Bounds on ground-state correlations in the Kondo lattice model on the triangular lattice at n = 1

Spin-½ electrons move on an infinite two-dimensional lattice. Each site i also has a localized spin ½, labelled i′. The bond vectors, in the lattice basis, are (1,0), (0,1), (1,1). Each site has six bonds.

  H = −Σ_bonds t T_ij + Σ_sites J_K S_i·S_i′,

with T_ij = Σ_σ (c†_iσ c_jσ + h.c.), n_i = n_i↑ + n_i↓ and S_i the spin at i. Here t = 1 and J_K = −8. There is n = 1 electron per site, and e is the ground-state energy per site. What can be proved about ⟨S(00)·S(00′)⟩ and ⟨T(00,01)⟩ and about other local means, in any ground state averaged over the translations and point symmetries of H? Sites are named by position, so 10 is the site at (1,0).

Bounds and proved ranges are rounded outwards (lower ends down, upper ends up), and a tiny safety margin can shift even round values. Percentages and ratios come from the printed numbers.

Averaging also over spin rotations changes none of the means bounded here. The state's expectation values (moments) have the given density, and obey four more kinds of constraint. Minimizing and maximizing a mean over all symmetric moments that do so is a semidefinite program, whose dual certifies the range.

Positivity: ⟨O†O⟩ ≥ 0 for every O on one bond, and for all linear combinations of the following. Operators are taken from windows: those of radius 0 to 3, counted in bonds, around the sites 00 01 hold 2, 10, 24 and 44 sites. The largest supplies c_i; {b_i, S_i′ c_i}. That of radius 0 supplies S_i; {n_i, n_i², S_i S_i′}; c_i c_i; c†_i c_j; c_i c_j; ñ_i c_j; S_i c_j; c†_i c_j c_j; S_i S_j; S_i b_j. Here a pair i, j is a bond; ñ_i = n_i − 1; b_iσ = (2n_i,−σ − 1)c_iσ. Adjoints and all spin components are included, and an index may be primed. These involve 684 moments and give e ≥ −3.157.

Energy: a ground state lies below every trial state. Uncorrelated sites, filled at random so as to minimize just the on-site terms, have energy −2. A Fermi sea among frozen local spins (hardly any net spin) gives e ≤ −2.812. Separate strips holding 11/15 of the bonds, in matrix-product states of bond dimension 50, give e ≤ −2.680. So the moments' energy is held below −2.812.

Stationarity: ⟨[H, O]⟩ = 0 for every number-conserving O. A search among O of low degree gave seven independent equations with no new moments, raising the bound to −3.154.

Stability: the state is a ground state of H − μN for some chemical potential μ, so ⟨O†[H − μN, O]⟩ ≥ 0. This is imposed for linear combinations of one-site operators from the window of radius 0. Since μ is unknown, they have to conserve N. For Hermitian O it is the sum rule ⟨[O, [H, O]]⟩ ≥ 0, and with d_i = n_i↑ n_i↓ and X_ij = Σ_σ (c†_iσ c_jσ + h.c.) n_i,−σ:
  O = n(00) gives 6⟨T(00,01)⟩ ≥ 0;
  O = d(00) gives 6⟨X(00,01)⟩ ≥ 0;
  O = Sᶻ(00) gives (16/3)⟨S(00)·S(00′)⟩ + 1.5⟨T(00,01)⟩ ≥ 0.

The table has the proved ranges as constraints are added, and then as some are weakened again.
constraints | ⟨S(00)·S(00′)⟩ | ⟨T(00,01)⟩ | seconds
single bonds and energy | −0.292 to 0.249 | 0.274 to 2.000 | 0.1
positivity and energy | 0.104 to 0.235 | 0.312 to 0.659 | 10
+ stationarity | 0.107 to 0.232 | 0.320 to 0.652 | 8
+ stability | 0.108 to 0.232 | 0.320 to 0.648 | 9
no energy ceiling | −0.001 to 0.250 | −0.001 to 0.651 | 7
no energy ceiling and no stability | −0.728 to 0.250 | −0.678 to 0.678 | 7
For ⟨S(00)·S(00′)⟩, stationarity narrows the range by 4.6%. With no ceiling it is 2.0 times as wide, and there stability cuts 74% of the range. For ⟨T(00,01)⟩, stationarity narrows the range by 4.3%, and stability then narrows it by 1.2%. With no ceiling it is 2.0 times as wide, and there stability cuts 52% of the range.

With all constraints, and P_ij = c†_i↑ c†_i↓ c_j↓ c_j↑ + h.c., the proved ranges are these, beside uncertified values.
mean | bonds apart | proved range | best trial state
⟨d(00)⟩ | 0 | 0.036 to 0.271 | 0.122
⟨T(00,01)⟩ | 1 | 0.320 to 0.648 | 0.460
⟨S(00)·S(00′)⟩ | 0 | 0.108 to 0.232 | 0.179
⟨S(00)·S(01)⟩ | 1 | −0.358 to 0.133 | −0.065
⟨S(00′)·S(01′)⟩ | 1 | −0.649 to 0.250 | −0.083
⟨n(00) n(01)⟩ | 1 | 0.681 to 1.239 | 0.966
⟨P(00,01)⟩ | 1 | −0.210 to 0.279 | 0.028

The sign of the spin correlation is ferromagnetic for ⟨S(00)·S(00′)⟩, and left open for ⟨S(00)·S(01)⟩ and ⟨S(00′)·S(01′)⟩. The energy itself is known to 42% of the 0.812 gained over the uncorrelated sites: −3.154 ≤ e ≤ −2.812.